Consistent marginals for the spin-3/2 Ising chain with a field along z

Each site n ∈ ℤ has a spin Sₙ of length 3/2 (ħ = 1), and

H = Σₙ [−SˣₙSˣₙ₊₁ − 1.5 Sᶻₙ].

Bound the ground-state energy per site, e, by requiring a cluster's density matrix to look translation invariant.

Gaps and percentages come from the printed, rounded numbers, unless stated otherwise.

On S₁S₂S₃, sharing each term equally among its copies gives

K = −(1/2) (Sˣ₁Sˣ₂ + Sˣ₂Sˣ₃ + Sᶻ₁ + Sᶻ₂ + Sᶻ₃),

whose translates add up to H. The sectors of K begin at −2.867502 for even parity of the number of steps down from all spins up and −2.852 for odd. So e ≥ −2.8676 (bounds are verified and rounded outwards). Averaged over translations, the true state has the same reduced density matrix (marginal) on S₁S₂ and S₂S₃, and minimizing ⟨K⟩ under that condition raises the bound to −2.8284. To see what matters, each row below requires one more operator to have the same mean on all its copies in the cluster. Each was picked for its gain and simplicity, from up to 13 tried at that step.

operator | copies' means in the previous optimal density matrix | e ≥ | part of the full gain so far | lost if only this row is dropped (from unrounded values)
Sᶻₙ | 0.93, 0.65, 0.93 | −2.8306 | 94% | 9%
(Sˣₙ)² | 1.813, 1.799, 1.813 | −2.8295 | 97% | 5%
(Sᶻₙ)² | 1.205, 1.221, 1.205 | −2.8285 | 99.7% | 3%

The multipliers of these conditions add terms that cancel between translates. Rounded, they give the certificate

K′ = −0.5 Sˣ₁Sˣ₂ − 0.5 Sˣ₂Sˣ₃ − 0.1 Sᶻ₁ − 1.3 Sᶻ₂ − 0.1 Sᶻ₃ + 0.2 (Sˣ₁)² − 0.4 (Sˣ₂)² + 0.2 (Sˣ₃)² − 0.05 (Sᶻ₁)² + 0.1 (Sᶻ₂)² − 0.05 (Sᶻ₃)².

The sectors of K′ begin at −2.828601 for even parity and −2.819 for odd. So e ≥ −2.82861. The last row's −2.8285 uses the multipliers before rounding, and the full −2.8284 uses all the conditions, in separate certificates.

On S₁…S₄, equal shares give −2.8673, and equal marginals on S₁S₂S₃ and S₂S₃S₄ give −2.8220.

operator | copies' means in the previous optimal density matrix | e ≥ | part of the full gain so far | lost if only this row is dropped (from unrounded values)
Sᶻₙ | 0.98, 0.65, 0.65, 0.98 | −2.8242 | 95% | 11%
SˣₙSˣₙ₊₁ | 1.644, 1.630, 1.644 | −2.8233 | 97% | 3%
SʸₙSʸₙ₊₁ | −0.078, −0.091, −0.078 | −2.8224 | 99% | 2%

Rounded, the multipliers of these conditions give

K″ = −0.08 Sˣ₁Sˣ₂ − 0.84 Sˣ₂Sˣ₃ − 0.08 Sˣ₃Sˣ₄ − 0.06 Sᶻ₁ − 0.69 Sᶻ₂ − 0.69 Sᶻ₃ − 0.06 Sᶻ₄ + 0.06 Sʸ₁Sʸ₂ − 0.12 Sʸ₂Sʸ₃ + 0.06 Sʸ₃Sʸ₄.

The sectors of K″ begin at −2.8225 for even parity and −2.820 for odd. So e ≥ −2.8225. The last row's −2.8224 uses the multipliers before rounding, and the full −2.8220 uses all the conditions, in separate certificates.

Matrix-product states of bond dimension χ give e ≤ −2.8199 (χ = 2) and −2.8200 (χ = 4 to 32). The best product state found has −2.81250, so the correlation energy is about 0.00750. The table's three lower bounds impose no condition, equal means for the terms of H, and equal marginals. The gap from the third to −2.8200 is given relative to the correlation energy.

cluster | states | no condition | terms of H | marginals | gap | time
S₁S₂ | 16 | −2.867 | −2.867 | −2.867 | 627% | 0.03 s
S₁S₂S₃ | 64 | −2.8676 | −2.8306 | −2.8284 | 112% | 0.04 s
S₁…S₄ | 256 | −2.8673 | −2.8233 | −2.8220 | 27% | 1 s

Hence −2.8220 ≤ e ≤ −2.8200. The lower bound comes from the marginals on S₁…S₄, by a separate certificate that is not printed. On S₁…S₄, operators outside H close 39% of the gap left at −2.8233.

uncertified mean | optimum on 3 spins | on 4 | trial state
SˣₙSˣₙ₊₁ | 1.613 | 1.647 | 1.663
Sᶻₙ | 0.810 | 0.784 | 0.771
(Sˣₙ)² | 1.811 | 1.838 | 1.850
(Sᶻₙ)² | 1.215 | 1.173 | 1.154

The optimum has entropy under 0.01 bits on S₁S₂S₃ but 1.02 on S₁S₂, a drop that no translation-invariant state can have. On S₁…S₄ the drop is 1.0 bits.

With coefficient g on O = Sᶻₙ, equal marginals within S₁S₂S₃ and freshly optimized trial states with χ ≤ 16 give:

g | e ≥ | e ≤ | product state | gap | ⟨O⟩ at the optimum | in the trial state
−0.375 | −2.285185 | −2.285183 | −2.285156 | too little correlation energy | 0.188 | 0.188
−0.75 | −2.391110 | −2.391069 | −2.390625 | 9.2% | 0.378 | 0.377
−1.5 | −2.8284 | −2.8200 | −2.81250 | 112% | 0.810 | 0.771
−2.25 | −3.624 | −3.566 | −3.516 | 116% | 1.268 | 1.280
−3 | −4.645 | −4.613 | −4.500 | 28% | 1.419 | 1.445